Temple's bound for H₆⁵⁺ as a piece of the body-centred cubic lattice

Nuclei 1–6, each of charge 1, are fixed at (0,2,1), (1,1,0), (1,1,2), (2,0,1), (2,2,1) and (3,3,2), in units of 4/√3. An electron in ℝ³, at distances r₁, …, r₆ from them, has H = −½Δ − 1/r₁ − … − 1/r₆ in atomic units. We enclose its ground energy E from a trial function's mean ⟨H⟩ and variance σ².

Bounds are rounded outwards (lower ones down, upper ones up), and gaps come from the printed numbers. Each basis's ⟨H⟩ and Eckart's numerator are rounded up, and ρ and Eckart's denominator down.

The point group Cs makes the sites within {1,4} equivalent. The distances, which the sums use unrounded, are
site | to 1 | to 2 | to 3 | to 4 | to 5 | to 6 | others' charge/distance, summed | ⟨H⟩ in its 1s orbital
1 | 0 | 4 | 4 | 6.53 | 4.62 | 7.66 | 1.00 | −1.50
2 | 4 | 0 | 4.62 | 4 | 4 | 8 | 1.09 | −1.59
3 | 4 | 4.62 | 0 | 4 | 4 | 6.53 | 1.12 | −1.62
5 | 4.62 | 4 | 4 | 4.62 | 0 | 4 | 1.18 | −1.68
6 | 7.66 | 8 | 6.53 | 7.66 | 4 | 0 | 0.789 | −1.29

The ground state has no node, so the group leaves it unchanged, and all trial functions below are invariant too. If ρ is at most the next level of that symmetry, then ⟨(H−E)(H−ρ)⟩ ≥ 0, so E ≥ ⟨H⟩ − σ²/(ρ − ⟨H⟩) once ⟨H⟩ < ρ. Birman–Schwinger with N Sturmian shells on each of the 6 sites and a bounded tail certifies these floors under the first three such levels:
N | lowest | second | third | time
2 | −3.56 | −3.56 | −3.56 | 30 ms
4 | −2.07 | −2.03 | −2.03 | 50 ms
6 | −1.83 | −1.70 | −1.70 | 0.1 s
8 | −1.80 | −1.64 | −1.63 | 0.7 s
10 | −1.785 | −1.623 | −1.601 | 3.1 s
So take ρ = −1.63.

As a first trial function u, add up
2e^(−0.6rᵢ²) for i = 1,4;
e^(−0.08r₂²) + 5e^(−0.6r₂²);
e^(−0.08r₃²) + 6e^(−0.6r₃²);
2e^(−0.08r₅²) + 10e^(−0.6r₅²);
e^(−0.6r₆²).
With T = −½Δ and V = T − H, normalized u has ⟨T⟩ = 0.3157, ⟨V⟩ = 1.9975, ‖Tu‖² = 0.382, 2⟨Tu,Vu⟩ = 1.823 and ⟨V²⟩ = 4.569. So ⟨H⟩ is in [−1.6819, −1.6818] and σ² = ‖Hu‖² − ⟨H⟩² ≈ 0.382 − 1.823 + 4.569 − 2.829, from unrounded integrals, is at most 0.300, which gives E ≥ −1.6819 − 0.300/0.0518 ≥ −7.48.

Now give each site Gaussians with exponents 0.015×2.5ʲ, j = 0–31 for s, 1–10 for p, 1–6 for d and 2–4 for f, and keep their combinations of that symmetry; the interval integrals take 14 s. Temple uses the Ritz vector, and Lehmann's bound is Temple's maximized over the basis, which grows in j or in angular momentum, whichever gives the smaller σ². The split is the percentage of σ² within 0.15 of a site, from 0.15 to 1.5, and beyond 1.5 (uncertified).
basis | size | ⟨H⟩ | σ² ≤ | split | Temple | Lehmann | its gap/(−E)
s, j≤3 | 20 | −1.681 | 0.219 | 33/49/18 | −5.98 | −5.76 | 230%
sp, j≤3 | 53 | −1.729 | 0.169 | 39/51/10 | −3.44 | −3.20 | 83%
sp, j≤6 | 101 | −1.770 | 0.157 | 85/13/2 | −2.90 | −2.59 | 46%
sp, j≤10 | 165 | −1.772 | 0.0375 | 88/3/9 | −2.04 | −2.01 | 13%
sp, j≤15 | 190 | −1.7729 | 0.00802 | 44/15/41 | −1.830 | −1.822 | 2.8%
spd, j≤15 | 292 | −1.7754 | 0.00362 | 93/1/6 | −1.801 | −1.800 | 1.4%
spd, j≤20 | 317 | −1.77544 | 0.000615 | 58/8/34 | −1.7797 | −1.7793 | 0.22%
spd, j≤25 | 342 | −1.77544 | 0.000303 | 15/16/69 | −1.7776 | −1.7772 | 0.099%
spdf, j≤25 | 411 | −1.775543 | 4.97×10⁻⁵ | 71/7/22 | −1.77589 | −1.77587 | 0.018%
spdf, j≤31 | 441 | −1.775543 | 1.74×10⁻⁵ | 16/22/62 | −1.77567 | −1.77565 | 0.0060%
In the last row Temple's bound is 1.74×10⁻⁵/0.146 ≈ 0.00012 under ⟨H⟩, and beats the Sturmian floor −1.785.

Raising the top exponent from 13970 to 1.4×10⁶ divides σ² by 5.9 and lifts Temple's bound by 0.021, while the unrounded ⟨H⟩ moves by 9×10⁻⁹. A missing cusp costs variance in proportion to (charge × ψ)² at the site. The best ψ has |ψ| = 0.10 at {1,4}, |ψ| = 0.19 at {2}, |ψ| = 0.23 at {3}, |ψ| = 0.33 at {5} and |ψ| = 0.015 at {6}, which, counting every site, predicts shares of 9%, 17%, 24%, 50% and <1%; within 0.15 of the sites, the row spd, j≤15 has 9%, 17%, 24%, 50% and <1% (rounded to total 100%).

Leaving out some of the 441 functions moves the two unrounded bounds as follows:
left out | ⟨H⟩ rises by | Lehmann falls by
j>10 | 8.5×10⁻⁶ | 0.19
exponents up to 0.0375 | 2.3×10⁻⁷ | 3.5×10⁻⁶
p | 0.0021 | 0.032
d | 0.0015 | 0.015
f | 9.6×10⁻⁵ | 0.0013
those on {1,4} | 0.0050 | 0.013
those on {2} | 0.0077 | 0.011
those on {3} | 0.011 | 0.013
those on {5} | 0.022 | 0.020
those on {6} | 6.8×10⁻⁵ | 0.00045

The second level's floor from N = 4, −2.03, is under E itself and can't serve as ρ. With ρ = −1.7 from N = 6, Temple's last gap would be 0.00023 in place of 0.00012. Lehmann's method can't use the third floor, −1.61, as the second Ritz value, −1.607, isn't clearly under it. By Eckart's inequality, at most (⟨H⟩ − E)/(ρ − E) ≤ 0.00011/0.145 ≤ 0.00076 of the last Ritz vector's squared norm lies outside the true state. Altogether −1.77565 ≤ E ≤ −1.775543.